Certified bond orders and spin correlations of a pentagonal antiprism in the attractive Hubbard model

The 10 sites have one orbital each, and the 20 bonds are 1–2–…–10, 1–3, 1–9, 1–10, 2–4, 2–10, 3–5, 4–6, 5–7, 6–8, 7–9 and 8–10. The Hamiltonian is H = −t Σ hᵢⱼ + U Σ nᵢ↑nᵢ↓, where hᵢⱼ = Σσ (c†ᵢσ cⱼσ + h.c.) hops along a bond. Here t = −1 and U = −4, so energies are in units of |t|.

Consider the lowest state of this finite lattice model with nine electrons and total spin S = Sᶻ = 1/2, or the equal mixture if there are several. We bound its expectation values of seven local operators X, such as h₁₂, n₁↑n₁↓ and S₁·S₃. A bond's order is ⟨hᵢⱼ⟩/2.

Bounds are rounded outwards (lower ones down, upper ones up). Ratios and percentages come from the printed numbers.

The one-electron levels are −2.236 (twice), −1 (four times), 0, 2.236 (twice) and 4, so nine free electrons leave an open shell, with five in the four orbitals at −1. A Lanczos vector of spin 1/2 over 52,920 determinants shows that the lowest doublet has ⟨H⟩ ≤ −24.9174, against −23.6260 for the best determinant found, a correlation energy of 1.2914. So that doublet's ⟨X⟩ lies between the least and greatest values over all moments that obey its ceiling on ⟨H⟩, make ⟨A†B⟩ a positive semidefinite matrix, and have ⟨A†Z⟩ = 0 for Z = Σnᵢ − 9 and the total Sᶻ − 1/2 and S⁺. They are also invariant under the 20 permutations of the sites that preserve H. A and B run over 1, cᵢσ, nᵢ, nᵢ↑nᵢ↓, cᵢ↑cᵢ↓ and the spins Sᵢ and the families below, together with adjoints, spin-rotated images and i ↔ j.

level | added | moments | ⟨H⟩ ≥ | room under the ceiling | room/correlation energy | seconds for all X
1 | nᵢ↓cᵢ↑ on the 10 sites | 73 | −26.8642 | 1.9468 | 151% | 1.2
2 | c†ⱼ↓cᵢ↑cᵢ↓ on the 20 bonds | 223 | −26.6794 | 1.7620 | 136% | 3.4
3 | nᵢcⱼ↑ on the 20 bonds; c†ᵢσ cⱼσ′ and cᵢσ cⱼσ′ on the 20 bonds; Sᶻᵢcⱼ↑ + S⁻ᵢcⱼ↓ on the 20 bonds | 1026 | −25.7183 | 0.8009 | 62% | 55
4 | stationarity conditions, ⟨[H, A†B]⟩ = 0, true of any eigenstate, for A and B of the form cᵢ↑ or nᵢ↓cᵢ↑ | 1026 | −25.7001 | 0.7827 | 61% | 69

Each end of each interval on ⟨X⟩ has its own verified certificate.

X | level 1 | level 2 | level 3 | level 4 | symmetry-averaged trial state
h₁₂ | [−1.01, −0.08] | [−0.98, −0.11] | [−0.837, −0.176] | [−0.797, −0.188] | −0.428
h₁₃ | [−1.19, −0.14] | [−1.17, −0.18] | [−1.096, −0.358] | [−1.037, −0.384] | −0.794
h₁₂ − h₁₃ | [−0.83, 1.04] | [−0.77, 1.00] | [−0.448, 0.886] | [−0.399, 0.834] | 0.366
n₁↑n₁↓ | [0.274, 0.391] | [0.274, 0.388] | [0.278, 0.372] | [0.289, 0.351] | 0.318
S₁·S₂ | [−0.21, 0.18] | [−0.21, 0.18] | [−0.075, 0.016] | [−0.067, 0.013] | −0.016
S₁·S₃ | [−0.17, 0.22] | [−0.17, 0.22] | [−0.098, 0.009] | [−0.084, 0.001] | −0.041
S₁·S₅ | [−0.17, 0.22] | [−0.17, 0.22] | [−0.051, 0.059] | [−0.050, 0.059] | −0.001

No level proves that ⟨h₁₂⟩ > ⟨h₁₃⟩, as in the trial state. Subtracting level 4's intervals of h₁₂ and h₁₃ would give [−0.413, 0.849], 1.02 times as wide as bounding the difference itself. Stationarity narrows the intervals by 1% for S₁·S₅ up to 34% for n₁↑n₁↓.

A worse trial state raises the ceiling. At level 3 the interval for h₁₃ then grows like this:

ceiling raised by | room | interval | width/√room
0 | 0.8009 | [−1.096, −0.358] | 0.82
0.8 | 1.6009 | [−1.178, −0.194] | 0.78
2 | 2.8009 | [−1.225, 0.004] | 0.73
10 | 10.8009 | [−1.233, 0.582] | 0.55

From the first row to the third, the width goes as the room to the power 0.41.